Density-matrix bounds for chlorine nitrate (NClO₃) as the Cl–O1 bond stretches, (6e, 6o)

The model geometry is planar Cs, with these bond lengths in Å: Cl–O1 1.69; N–O1 1.44; N–O2 1.17; N–O3 1.17. Angles: O2–N–O1 110°, O3–N–O1 116°, Cl–O1–N 116°. Dihedral: O2–N–O1–Cl 180°. From there Cl–O1 is set to r = 1.4, 1.69, 2, 2.5 and 2.9 Å, the pieces moving rigidly. At each point H is the Coulomb Hamiltonian of 6 electrons in the 6 natural orbitals of a ¹A′ CASSCF/6-31G solution, with 21 inner orbitals (17 a′, 4 a″) kept full. This finite model is defined by its integrals in double precision, and its lower bounds say nothing about the continuum.

Orbitals at 1.69 Å (Cs labels; main atomic weights):
1 (a′): σ(N–O2); O2 2p 56%, N 2p 27%
2 (a′): σ(Cl–O1); O1 2p 57%, Cl 3p 40%
3 (a″): mixed π; O2 2p 67%, N 2p 16%
4 (a″): π*(N–O2, N–O3); N 2p 42%, O2 2p 31%
5 (a′): σ*(Cl–O1); Cl 3p 54%, O1 2p 33%
6 (a′): σ*(N–O2); O2 2p 35%, N 2s 23%, N 2p 22%

E(r) is H's lowest singlet eigenvalue, in millihartree (mEh) from −738.059 hartree. The correlation energy will mean its depth below the restricted Hartree–Fock solution of H that is reached from Φ, the closed-shell determinant of these orbitals with most weight in that state. How do the lower bounds hold up along this path, and do MP2 or coupled cluster fall below them?

Energy bounds are rounded outwards (lower ones down, upper ones up), and MP2, CCSD and CCSD(T) energies towards E. The bounds' gaps, and the percentages that follow, come from the printed numbers.

⟨H⟩ is linear in the one- and two-electron density matrices (the moments), so its minimum under conditions that every state obeys is a lower bound, here certified in interval arithmetic. The minimizing moments are called the optimum. With annihilators a, occupations n = a†a and their total N, ⟨B†B⟩ ≥ 0 for any linear combination B of monomials aa (D), a†a† (Q) or a†a (G). For aaa (T1) or a†aa (T2), the three-electron terms cancel in ⟨B†B + BB†⟩ ≥ 0. The moments are spin-invariant, and obey the sum rules ⟨X(N − 6)⟩ = ⟨XS_z⟩ = 0 for X = 1 or a†a.

Full CI gives the trial state Ψ (¹A′), which is numerically exact, so the gaps below are the lower bounds' own slack.
r | natural occupations | weight of Φ | correlation energy | E ≤
1.4 Å | 1.98 1.98 1.92 0.08 0.02 0.02 | 0.94 | 102 | 7.696
1.69 Å | 1.98 1.94 1.92 0.08 0.06 0.02 | 0.92 | 118 | −119.493
2 Å | 1.98 1.92 1.81 0.19 0.08 0.02 | 0.86 | 148 | −128.015
2.5 Å | 1.98 1.92 1.45 0.55 0.08 0.02 | 0.69 | 221 | −112.083
2.9 Å | 1.98 1.92 1.23 0.77 0.08 0.02 | 0.58 | 273 | −108.073

Lower bounds, with each gap as a share of the correlation energy:
r | DQ | DQG | DQG+T1 | DQG+T1+T2
1.4 Å | −197 (201%) | 5.08 (2.6%) | 6.637 (1.0%) | 7.569 (0.12%)
1.69 Å | −333 (181%) | −122.19 (2.3%) | −120.606 (0.94%) | −119.644 (0.13%)
2 Å | −349 (149%) | −130.79 (1.9%) | −129.143 (0.76%) | −128.170 (0.10%)
2.5 Å | −390 (126%) | −114.88 (1.3%) | −113.241 (0.52%) | −112.214 (0.059%)
2.9 Å | −394 (105%) | −110.84 (1.0%) | −109.199 (0.41%) | −108.192 (0.044%)
mean seconds | 0.02 | 0.05 | 0.08 | 0.4

Next is the DQG optimum, uncertified. An eigenvalue is the least value of a condition's mean square over B with coefficients of norm 1 (– if above −10⁻⁵).
r | DQG gap | largest difference from Ψ's occupations | T1 eigenvalue | T2 eigenvalue | gap closed by T1
1.4 Å | 2.616 | 0.0061 | −0.0041 | −0.0058 | 60%
1.69 Å | 2.697 | 0.0060 | −0.0048 | −0.0062 | 59%
2 Å | 2.775 | 0.0062 | −0.012 | −0.031 | 59%
2.5 Å | 2.797 | 0.0066 | −0.018 | −0.031 | 59%
2.9 Å | 2.767 | 0.0066 | −0.010 | −0.020 | 59%

At 1.69 Å, Ψ has the leading weights |222000⟩ 0.919, |220200⟩ 0.032, |202020⟩ 0.030 (digits are occupations of that point's natural orbitals, in order). The DQG optimum violates T1, for example on orbitals 3 [mixed π], 4 [π*(N–O2, N–O3)] and 6 [σ*(N–O2)]. Take B₁ = a₆↑a₄↑a₃↓ and B₂ = a₆↓a₄↑a₃↑ (braces are anticommutators).
rounded mean of | Ψ | DQG
{B₁†, B₁} = n₃↓n₄↑n₆↑ + (1−n₃↓)(1−n₄↑)(1−n₆↑) = 1 − n₃↓ − n₄↑ − n₆↑ + n₃↓n₄↑ + n₃↓n₆↑ + n₄↑n₆↑ | 0.0038 | 0.0021
{B₂†, B₂} = n₃↑n₄↑n₆↓ + (1−n₃↑)(1−n₄↑)(1−n₆↓) | 0.0007 | −0.0002
{B₁†, B₂} = [n₄↑ + (1−n₄↑)]a†₃↓a†₆↑a₆↓a₃↑ = a†₃↓a†₆↑a₆↓a₃↑ | 0.0016 | 0.0020
The last column's −0.0002 for B₂ is already impossible, and the cross term makes it worse. For B = B₁ − B₂, ⟨B†B + BB†⟩ = 0.0021 − 0.0002 − 2×0.0020 = −0.0021, against 0.0013 in Ψ. Alone, this 2×2 block gives E ≥ −122.12, closing 2.6% of the gap.

That optimum also violates T2, for example on orbitals 1 [σ(N–O2)], 3 [mixed π], 4 [π*(N–O2, N–O3)] and 6 [σ*(N–O2)]. Take B₁ = a†₆↓a₄↓a₄↑ and B₂ = a†₁↓a₄↓a₃↑.
rounded mean of | Ψ | DQG
{B₁†, B₁} = n₄↑n₄↓(1−n₆↓) + (1−n₄↑)(1−n₄↓)n₆↓ = n₆↓ + n₄↑n₄↓ − n₄↑n₆↓ − n₄↓n₆↓ | 0.0387 | 0.0421
{B₂†, B₂} = (1−n₁↓)n₃↑n₄↓ + n₁↓(1−n₃↑)(1−n₄↓) | 0.0042 | 0.0022
{B₁†, B₂} = [n₄↓ + (1−n₄↓)]a†₁↓a†₄↑a₆↓a₃↑ = a†₁↓a†₄↑a₆↓a₃↑ | −0.0109 | −0.0121
In the last column the cross term's size exceeds the Cauchy–Schwarz limit √(0.0421×0.0022) = 0.0096. For B = B₁ + 3B₂, ⟨B†B + BB†⟩ = 0.0421 + 9×0.0022 − 6×0.0121 = −0.0107, against 0.0111 in Ψ. Alone, this 2×2 block gives E ≥ −122.12, closing 2.6% of the gap.

At 2.5 Å, where the DQG gap is largest in mEh, Ψ has the leading weights |222000⟩ 0.688, |220200⟩ 0.261, |202020⟩ 0.024. The DQG optimum violates T1, for example on orbitals 3 [σ(Cl–O1)], 4 [σ*(Cl–O1)] and 5 [π*(N–O2, N–O3)]. Take B₁ = a₅↑a₄↓a₄↑ and B₂ = a₅↑a₃↓a₃↑.
rounded mean of | Ψ | DQG
{B₁†, B₁} = n₄↑n₄↓n₅↑ + (1−n₄↑)(1−n₄↓)(1−n₅↑) = 1 − n₄↑ − n₄↓ − n₅↑ + n₄↑n₄↓ + n₄↑n₅↑ + n₄↓n₅↑ | 0.707 | 0.761
{B₂†, B₂} = n₃↑n₃↓n₅↑ + (1−n₃↑)(1−n₃↓)(1−n₅↑) | 0.293 | 0.238
{B₁†, B₂} = [n₅↑ + (1−n₅↑)]a†₄↑a†₄↓a₃↓a₃↑ = a†₄↑a†₄↓a₃↓a₃↑ | −0.446 | −0.446
In the last column the cross term's size exceeds the Cauchy–Schwarz limit √(0.761×0.238) = 0.426. For B = B₁ + 2B₂, ⟨B†B + BB†⟩ = 0.761 + 4×0.238 − 4×0.446 = −0.071, against 0.095 in Ψ. Alone, this 2×2 block gives E ≥ −114.85, closing 1.1% of the gap.

That optimum also violates T2, for example on orbitals 3 [σ(Cl–O1)], 4 [σ*(Cl–O1)] and 5 [π*(N–O2, N–O3)]. Take B₁ = a†₃↑a₅↑a₄↑ and B₂ = a†₄↓a₅↑a₃↓.
rounded mean of | Ψ | DQG
{B₁†, B₁} = (1−n₃↑)n₄↑n₅↑ + n₃↑(1−n₄↑)(1−n₅↑) = n₃↑ − n₃↑n₄↑ − n₃↑n₅↑ + n₄↑n₅↑ | 0.707 | 0.762
{B₂†, B₂} = n₃↓(1−n₄↓)n₅↑ + (1−n₃↓)n₄↓(1−n₅↑) | 0.293 | 0.237
{B₁†, B₂} = [n₅↑ + (1−n₅↑)]a†₄↑a†₄↓a₃↓a₃↑ = a†₄↑a†₄↓a₃↓a₃↑ | −0.446 | −0.446
In the last column the cross term's size exceeds the Cauchy–Schwarz limit √(0.762×0.237) = 0.425. For B = B₁ + 2B₂, ⟨B†B + BB†⟩ = 0.762 + 4×0.237 − 4×0.446 = −0.074, against 0.095 in Ψ. Alone, this 2×2 block gives E ≥ −114.85, closing 1.1% of the gap.

At 2.9 Å, Ψ has the leading weights |222000⟩ 0.583, |220200⟩ 0.365, |202020⟩ 0.020. The DQG optimum violates T1, for example on orbitals 3 [σ(Cl–O1)], 4 [σ*(Cl–O1)] and 5 [π*(N–O2, N–O3)]. Take B₁ = a₅↑a₄↓a₄↑ and B₂ = a₅↑a₃↓a₃↑.
rounded mean of | Ψ | DQG
{B₁†, B₁} = n₄↑n₄↓n₅↑ + (1−n₄↑)(1−n₄↓)(1−n₅↑) = 1 − n₄↑ − n₄↓ − n₅↑ + n₄↑n₄↓ + n₄↑n₅↑ + n₄↓n₅↑ | 0.605 | 0.648
{B₂†, B₂} = n₃↑n₃↓n₅↑ + (1−n₃↑)(1−n₃↓)(1−n₅↑) | 0.395 | 0.351
{B₁†, B₂} = [n₅↑ + (1−n₅↑)]a†₄↑a†₄↓a₃↓a₃↑ = a†₄↑a†₄↓a₃↓a₃↑ | −0.487 | −0.486
In the last column the cross term's size exceeds the Cauchy–Schwarz limit √(0.648×0.351) = 0.477. For B = 2B₁ + 3B₂, ⟨B†B + BB†⟩ = 4×0.648 + 9×0.351 − 12×0.486 = −0.081, against 0.131 in Ψ. Alone, this 2×2 block gives E ≥ −110.82, closing 0.7% of the gap.

MP2, CCSD (iterated from the CISD amplitudes) and CCSD(T) are floating-point values for the same H, on the restricted Hartree–Fock solution that Φ relaxes to.
r | HOMO–LUMO gap (hartree) | MP2 | CCSD | CCSD(T)
1.4 Å | 0.73 | 27.5 | 8.70 | 8.17
1.69 Å | 0.74 | −92.3 | −118.46 | −119.03
2 Å | 0.56 | −84.8 | −126.91 | −127.57
2.5 Å | 0.34 | −34.5 | −110.86 | −111.69
2.9 Å | 0.25 | −20.0 | −106.85 | −107.76
All the values shown lie above the upper bounds, and so above E.

One point's lower bound and another's upper bound enclose E(2.9 Å) − E(2 Å), which the trial energies put at 19.942.
conditions | at least | at most | width over that
DQG | −110.84 − (−128.015) = 17.175 | −108.073 − (−130.79) = 22.717 | 28%
DQG+T1 | −109.199 − (−128.015) = 18.816 | −108.073 − (−129.143) = 21.07 | 11%
DQG+T1+T2 | −108.192 − (−128.015) = 19.823 | −108.073 − (−128.170) = 20.097 | 1.4%
DQG proves that 2 Å is the lowest of these points in this orbital space, whereas DQ cannot rule out 1.4 Å, 1.69 Å, 2.5 Å or 2.9 Å. That order need not hold for the real molecule.